A moment hierarchy for spins 1 on a 14-site fragment of the body-centred cubic lattice

All 14 sites have spin s = 1. H = Σ J Sᵢ·Sⱼ over 21 bonds:
J = 1 on 1–2, 2–3, 2–4, 2–5, 3–6, 3–7, 4–6, 4–7, 5–7, 6–8, 7–8, 7–9, 8–10, 8–11, 8–12, 9–11, 9–12, 10–13, 11–13, 12–13, 13–14
It has 4,782,969 states and 8 site symmetries. Enclose its ground-state energy E₀.

Bounds are rounded outwards (lower ones down, upper ones up). Gaps and percentages come from the printed bounds.

Luttinger–Tisza. As a matrix, J + diag(μ) ⪰ 0 for μ = 1 on {1,14}, 4 on {2,13}, 3 on {3,4,6,9,11,12}, 2 on {5,10} and 5 on {7,8}. Then H + ½Σ μSᵢ² is a sum of squares, and E₀ ≥ −½Σ μ s(s+1) = −½(2×1×2 + 2×4×2 + 6×3×2 + 2×2×2 + 2×5×2) ≥ −42.000. With s² instead, unentangled states have ⟨H⟩ ≥ −21.000.

Or split H into solvable pieces and their symmetry images, and add up the minima. S(A) sums the spins on the sites A:
  0.5 S₇·S(3,4,5,8,9) ≥ −0.5×1×(5 + 1) = −3; likewise S₈·S(6,7,10,11,12)
  S₂·S(1,3,4,5) ≥ −1×(4 + 1) = −5; likewise S₁₃·S(10,11,12,14)
  0.5 S₇·S(3,4,5,9) ≥ −0.5×1×(4 + 1) = −2.5; likewise S₈·S(6,10,11,12)
  S₆·S(3,4) ≥ −1×(2 + 1) = −3; likewise S₉·S(11,12)
Pairs in several pieces get their full J: 2×0.5 = 1 on 3–7, 5–7, 6–8, 7–8 (and pairs equivalent by symmetry). So E₀ ≥ −2×3 − 2×5 − 2×2.5 − 2×3 = −27. Luttinger–Tisza's optimum would make S₂·S(1,3,4,5) ≈ −8.0, below its minimum.

From above, couple spins of sizes a and b to c (a ⊗ b → c), step by step. In a coupled state Sᵢ acts as gᵢS(A) (projection theorem), with g = 1 at first. Joining A to B adds the energy K times the product S(A)·S(B), where K = Σ J gᵢgⱼ over the bonds between them:
  Align S(1,3,4,5) to 4: g = 1/4.
  Align S(10,11,12,14) to 4: g = 1/4.
  S(10,11,12,14) with S₁₃, 4 ⊗ 1 → 3: product (12 − 20 − 2)/2 = −5, K = 4×1×(1/4) = 1, energy −5; g scales by (20 − 5)/12 = 5/4 and −1/4.
  S₇ with S(10…14), 1 ⊗ 3 → 4: product (20 − 2 − 12)/2 = 3, K = 0, energy 0; g scales by (2 + 3)/20 = 1/4 and 3/4.
  S(7,10…14) with S₉, 4 ⊗ 1 → 3: product (12 − 20 − 2)/2 = −5, K = 1×(1/4) + 2×1×(15/64) = 23/32, energy −115/32; g scales by (20 − 5)/12 = 5/4 and −1/4.
  S(1,3,4,5) with S₂, 4 ⊗ 1 → 3: product (12 − 20 − 2)/2 = −5, K = 4×1×(1/4) = 1, energy −5; g scales by (20 − 5)/12 = 5/4 and −1/4.
  S(1…5) with S₈, 3 ⊗ 1 → 4: product (20 − 12 − 2)/2 = 3, K = 0, energy 0; g scales by (12 + 3)/20 = 3/4 and 1/4.
  S₆ with S(7,9…14), 1 ⊗ 3 → 4: product (20 − 2 − 12)/2 = 3, K = 0, energy 0; g scales by (2 + 3)/20 = 1/4 and 3/4.
  S(1…5,8) with S(6,7,9…14), 4 ⊗ 4 → 0: product (0 − 20 − 20)/2 = −20, K = 3×1×(15/64)×(1/4) + 3×1×(15/64)×(15/64) + 1×(1/4)×(1/4) + 3×1×(225/1024)×(1/4) = 1163/2048, energy −5815/512.
So E₀ ≤ −2×5 − 115/32 − 5815/512 < −24.951, with S = 0.

Matrix-product states of spin 0 keeping 10, 30 and 100 multiplets (0.7 s) certify E₀ ≤ −25.693, −25.7123 and −25.7124. From below, minimize ⟨H⟩ over moments that obey ⟨O†O⟩ ≥ 0 for O in a growing span of operators, and two commutator conditions that any ground state meets. Quadratics are Sᵢ·Sⱼ, Sᵢ×Sⱼ and the symmetric traceless tensors SᵢᵃSⱼᵇ (also with i = j). Gaps are relative to the best trial energy, −25.7124:
  the identity and the 14 spins, which is Luttinger–Tisza with the best μ (37 moments, <0.1 s): E₀ ≥ −42.000, gap 63%
  + quadratics on the 21 bonds (295 moments, 0.1 s): E₀ ≥ −26.492, gap 3.0%
  + quadratics on 51 pairs within distance 2 (862 moments, 0.5 s): E₀ ≥ −25.844, gap 0.51%
  + quadratics on all 91 pairs (1303 moments, 2 s): E₀ ≥ −25.788, gap 0.29%
  + ⟨[H, Sᵢ·Sⱼ×Sₖ]⟩ = 0 (1303 moments, 2 s): E₀ ≥ −25.784, gap 0.28%
  + ⟨[O†, [H, O]]⟩ ≥ 0 (1303 moments, 5 s): E₀ ≥ −25.769, gap 0.22%
  + Sᵢ(Sⱼ·Sₖ) and Sᵢ·Sⱼ×Sₖ on connected sites (4379 moments, 31 s): E₀ ≥ −25.7201, gap 0.030%
So −1.83715 ≤ E₀/14 ≤ −1.83660. Entanglement gains at least −21 + 25.7124 = 4.7124, and the enclosure's width, 0.0077, is 0.16% of that.

The quadratics gain 16.212 in reaching −25.788. That bound falls to −26.920 (7% of the gain lost) without Sᵢ·Sⱼ, falls to −31.379 (34% of the gain lost) without Sᵢ×Sⱼ and barely changes without the tensors.

Uncertified mean ⟨Sᵢ·Sⱼ⟩ in the last relaxation (trial state in brackets), for 28 of the 91 pairs:
  distance 1: −1.318 (−1.320) on 2 pairs like 1–2, −1.171 (−1.170) on 4 pairs like 2–3, −1.256 (−1.256) on 2 pairs like 2–5, −1.347 (−1.346) on 4 pairs like 3–6, −1.189 (−1.189) on 4 pairs like 3–7, −1.262 (−1.261) on 2 pairs like 5–7, −1.083 (−1.083) on 2 pairs like 6–8
  distance 2: 0.928 (0.929) on 4 pairs like 1–3
  distance 3: −0.951 (−0.955) on 2 pairs like 1–6
  distance 4: 0.881 (0.883) on 2 pairs like 1–8
The pieces' gap of 5.0% arises as the trial state's unrounded correlations give 0.5 S₇·S(3,4,5,8,9) ≈ −2.89 against −3, S₂·S(1,3,4,5) ≈ −4.92 against −5, 0.5 S₇·S(3,4,5,9) ≈ −2.36 against −2.5 and S₆·S(3,4) ≈ −2.69 against −3.

With ⟨H⟩ at most the trial energy, quadratics and commutators certify that in any ground state ⟨Sᵢ·Sⱼ⟩, averaged over the 2 pairs like 6–8, is in [−1.127, −1.02], below the unentangled limit −1. Likewise S(S+1) ≤ 1.2, so the total spin is 0. As no loop is frustrated, Lieb–Mattis agrees.